Building Bazley's bound for ¹A₁, ³A₁ and ³E in BeH₄⁶⁺ (square pyramid, R = 1.5 bohr)

Two electrons move in the continuum around fixed nuclei: Be is the apex of a square pyramid with every edge R, and H(1), H(2), H(3) and H(4) go round its base, where R = 1.5. In atomic units Ĥ = h₁ + h₂ + 1/r₁₂, with h = −∇²/2 − 4/r_Be − 1/r_H(1) − 1/r_H(2) − 1/r_H(3) − 1/r_H(4). Energies omit the nuclear repulsion, 4·1/1.5 + 4·4/1.5 + 2·1/2.121 ≈ 14.276. The point group is C4v, with Be at (0, 0, 0.53) and H(1) at (1.06, 0, −0.53) and the others placed by symmetry. In each of the sectors ¹A₁ (totally symmetric), ³A₁ and ³E (transforming like x), the levels are E₀ ≤ E₁ ≤ …, with each multiplet counted once. Which configurations carry the lower bound on E₀?

Bounds are rounded outwards (lower ones down, upper ones up). Gaps and percentages come from the printed numbers.

The states of h below −1.48 are counted by the eigenvalues above 1 of its Birman–Schwinger kernel. Expanding that in 1925 Sturmians, with a bound on the rest, shows that eigenvalue number 30 is at most 0.965, so there are only 29: 9×a₁ + 7×e + 3×b₁ + 3×b₂. Gaussian orbitals |i⟩ approximate those, and 4×a₁ + b₁ + 2×e + b₂ more, marked °, allow for correlation. Bounds on their residuals prove h ≥ Σ eᵢ|i⟩⟨i| − 1.48(1 − P), where P projects on all 39. These are the main ones used below, with their radius about the centre of charge, their mean inverse distance from each kind of centre (which shows where they sit) and their e:

orbital | √⟨r²⟩ | ⟨1/r_Be⟩ | ⟨1/r_H(1)⟩ | e
1a₁ | 0.669 | 3.98 | 0.67 | −10.682
2a₁ | 1.08 | 1.06 | 0.91 | −5.463
1e | 1.22 | 0.99 | 0.79 | −4.786
3a₁ | 1.57 | 1.11 | 0.53 | −3.965
2e | 1.6 | 0.83 | 0.70 | −3.325
4a₁ | 1.7 | 0.79 | 0.67 | −3.229
5a₁ | 2.0 | 0.68 | 0.57 | −2.814
3e | 2.4 | 0.57 | 0.47 | −2.511
6a₁ | 2.9 | 0.56 | 0.38 | −2.176
4e | 2.5 | 0.47 | 0.49 | −1.996
8a₁ | 3.0 | 0.45 | 0.41 | −1.849
9a₁ | 3.5 | 0.41 | 0.35 | −1.678
7e | 4.0 | 0.36 | 0.31 | −1.540
12a₁° | 1.8 | 3.30 | 0.61 | −0.284
9e° | 2.0 | 1.56 | 0.64 | −0.275

Without repulsion a configuration has its bare energy, the sum of its e. A state with an electron outside P is only known to lie above −10.682 − 1.48 = −12.162, a ceiling on every bound from these orbitals. Bazley's projection restores part of the repulsion: by Cauchy–Schwarz, 1/r₁₂ is at least the operator that is (Q r₁₂ Q)⁻¹ on a set Q of configurations and 0 elsewhere, so that replacement lowers every level. A bound is set either by an eigenvalue of the matrix inside Q or by something left outside. Q starts from the lowest configuration. Each later step adds the lowest one outside if that holds the bound down, and otherwise the one that gains most at that step. The first few give a certificate: with their bare energies D on a diagonal and a rounded matrix M ≥ Q r₁₂ Q, completing squares in D + M⁻¹ − x leaves as many negative ones as there are eigenvalues below x. That is done with the exact M⁻¹ and shown rounded, without terms under 0.0005, and rounding M and x can leave it a little below the table's row for the same configurations. The conclusions use each table's last row, and not these short certificates.

¹A₁ has 13·14/2 (a₁⊗a₁) + 9·10/2 (e⊗e) + 4·5/2 (b₁⊗b₁) + 4·5/2 (b₂⊗b₂) = 156 configurations. From above, 128 correlated Gaussians give −19.0319, which leaves 2.3321 to recover from bare (1a₁)².

added to Q | its bare energy | bound set by | E₀ ≥ | recovered
(1a₁)² | −10.682 − 10.682 = −21.364 | Q's matrix | −19.546 | 78.0%
1a₁ 2a₁ | −10.682 − 5.463 = −16.145 | Q's matrix | −19.512 | 79.4%
1a₁ 3a₁ | −10.682 − 3.965 = −14.647 | Q's matrix | −19.483 | 80.7%
1a₁ 12a₁° | −10.682 − 0.284 = −10.966 | Q's matrix | −19.452 | 82.0%
1a₁ 5a₁ | −10.682 − 2.814 = −13.496 | Q's matrix | −19.431 | 82.9%
1a₁ 9a₁ | −10.682 − 1.678 = −12.360 | Q's matrix | −19.409 | 83.8%
1a₁ 6a₁ | −10.682 − 2.176 = −12.858 | Q's matrix | −19.399 | 84.3%
all 156 |  | Q's matrix | −19.240 | 91.1%

For the first three, with x = −19.488:

rows of M | rows of M⁻¹, to four decimals | diagonal of D + M⁻¹ − x
0.551  −0.126  0.120 | 1.8890  0.1709  −0.1611 | 0.0130
−0.126  1.279  −0.121 | 0.1709  0.8044  0.0601 | 4.1474
0.120  −0.121  1.279 | −0.1611  0.0601  0.8027 | 5.6437

The quadratic form is about 5.644(v₃ − 0.029v₁ + 0.011v₂)² + 4.147(v₂ + 0.042v₁)² + 0.0013v₁². Outside Q nothing is below 1a₁ 4a₁ at −13.911, so E₀ ≥ −19.488, against the table's −19.483.

³A₁ has 13·12/2 (a₁⊗a₁) + 9·8/2 (e⊗e) + 4·3/2 (b₁⊗b₁) + 4·3/2 (b₂⊗b₂) = 126 configurations. From above, 128 correlated Gaussians give −15.3108, which leaves 0.8342 to recover from bare 1a₁ 2a₁.

added to Q | its bare energy | bound set by | E₀ ≥ | recovered
1a₁ 2a₁ | −10.682 − 5.463 = −16.145 | Q's matrix | −15.397 | 89.7%
1a₁ 4a₁ | −10.682 − 3.229 = −13.911 | Q's matrix | −15.376 | 92.2%
1a₁ 5a₁ | −10.682 − 2.814 = −13.496 | Q's matrix | −15.368 | 93.1%
2a₁ 3a₁ | −5.463 − 3.965 = −9.428 | Q's matrix | −15.364 | 93.6%
1a₁ 12a₁° | −10.682 − 0.284 = −10.966 | Q's matrix | −15.360 | 94.1%
1a₁ 8a₁ | −10.682 − 1.849 = −12.531 | Q's matrix | −15.356 | 94.6%
1a₁ 9a₁ | −10.682 − 1.678 = −12.360 | Q's matrix | −15.353 | 94.9%
all 126 |  | Q's matrix | −15.323 | 98.5%

For the first three, with x = −15.369:

rows of M | rows of M⁻¹, to four decimals | diagonal of D + M⁻¹ − x
1.337  −0.301  −0.204 | 0.7863  0.1222  0.0712 | 0.0103
−0.301  1.849  0.152 | 0.1222  0.5632  −0.0305 | 2.0212
−0.204  0.152  1.993 | 0.0712  −0.0305  0.5114 | 2.3844

The quadratic form is about 2.384(v₃ + 0.030v₁ − 0.013v₂)² + 2.021(v₂ + 0.061v₁)² + 0.0007v₁². Outside Q nothing is below 1a₁ 3a₁ at −14.647, so E₀ ≥ −15.369, against the table's −15.368.

³E has 13·9 (a₁⊗e) + 9·4 (e⊗b₁) + 9·4 (e⊗b₂) = 189 configurations. From above, 128 correlated Gaussians give −14.6100, which leaves 0.8580 to recover from bare 1a₁ 1e.

added to Q | its bare energy | bound set by | E₀ ≥ | recovered
1a₁ 1e | −10.682 − 4.786 = −15.468 | Q's matrix | −14.701 | 89.4%
1a₁ 3e | −10.682 − 2.511 = −13.193 | Q's matrix | −14.685 | 91.3%
1a₁ 2e | −10.682 − 3.325 = −14.007 | Q's matrix | −14.672 | 92.8%
1a₁ 9e° | −10.682 − 0.275 = −10.957 | Q's matrix | −14.667 | 93.4%
1a₁ 7e | −10.682 − 1.540 = −12.222 | Q's matrix | −14.659 | 94.3%
1e 3a₁ | −4.786 − 3.965 = −8.751 | Q's matrix | −14.654 | 94.9%
2a₁ 2e | −5.463 − 3.325 = −8.788 | Q's matrix | −14.652 | 95.1%
all 189 |  | Q's matrix | −14.624 | 98.4%

For the first three, with x = −14.673:

rows of M | rows of M⁻¹, to four decimals | diagonal of D + M⁻¹ − x
1.304  −0.279  −0.267 | 0.8139  0.0961  0.1293 | 0.0189
−0.279  2.254  0.081 | 0.0961  0.4558  −0.0069 | 1.9358
−0.267  0.081  1.621 | 0.1293  −0.0069  0.6385 | 1.3045

The quadratic form is about 1.936(v₂ + 0.050v₁ − 0.004v₃)² + 1.305(v₃ + 0.099v₁)² + 0.0013v₁². Outside Q nothing is below 1a₁ 4e at −12.678, so E₀ ≥ −14.673, against the table's −14.672.

Taking out of the full Q every configuration with an orbital of one symmetry lowers the bounds by:

orbitals | ¹A₁ | ³A₁ | ³E
a₁ | 2.124 (to bare (1a₁)²) | 0.822 (to bare 1a₁ 2a₁) | 0.844 (to bare 1a₁ 1e)
e | 0.049 | 0.007 | 0.844 (to bare 1a₁ 1e)
b₂ | under 0.001 | under 0.001 | 0.004
b₁ | under 0.001 | under 0.001 | 0.003

The full bounds took 36 s. In the vector that attains each (uncertified), the slack comes from the projected repulsion and from replacing h by e. Those two parts reach from the unrounded bound up to that vector's own true energy, and so need not add up to the gap to the Gaussians' upper bound. That gap is also given relative to the ionization energy (the ion's ground energy, from a separate trial function, less this level's upper bound: −10.681 + 19.031 = 8.350 for ¹A₁, −10.681 + 15.310 = 4.629 for ³A₁, −10.681 + 14.610 = 3.929 for ³E).

sector | leading weights | true − projected repulsion | ⟨h₁ + h₂⟩ − bare | gap
¹A₁ | (1a₁)² 0.988, 1a₁ 2a₁ 0.0048, 1a₁ 3a₁ 0.0025 | 2.2567 − 2.0407 = 0.2160 | 0.0122 | 0.2081 (2.5%)
³A₁ | 1a₁ 2a₁ 0.988, 1a₁ 4a₁ 0.0064, 1a₁ 3a₁ 0.0018 | 0.8022 − 0.7936 = 0.0086 | 0.0049 | 0.0122 (0.26%)
³E | 1a₁ 1e 0.978, 1a₁ 2e 0.015, 1a₁ 3e 0.0049 | 0.8143 − 0.8024 = 0.0119 | 0.0043 | 0.0140 (0.36%)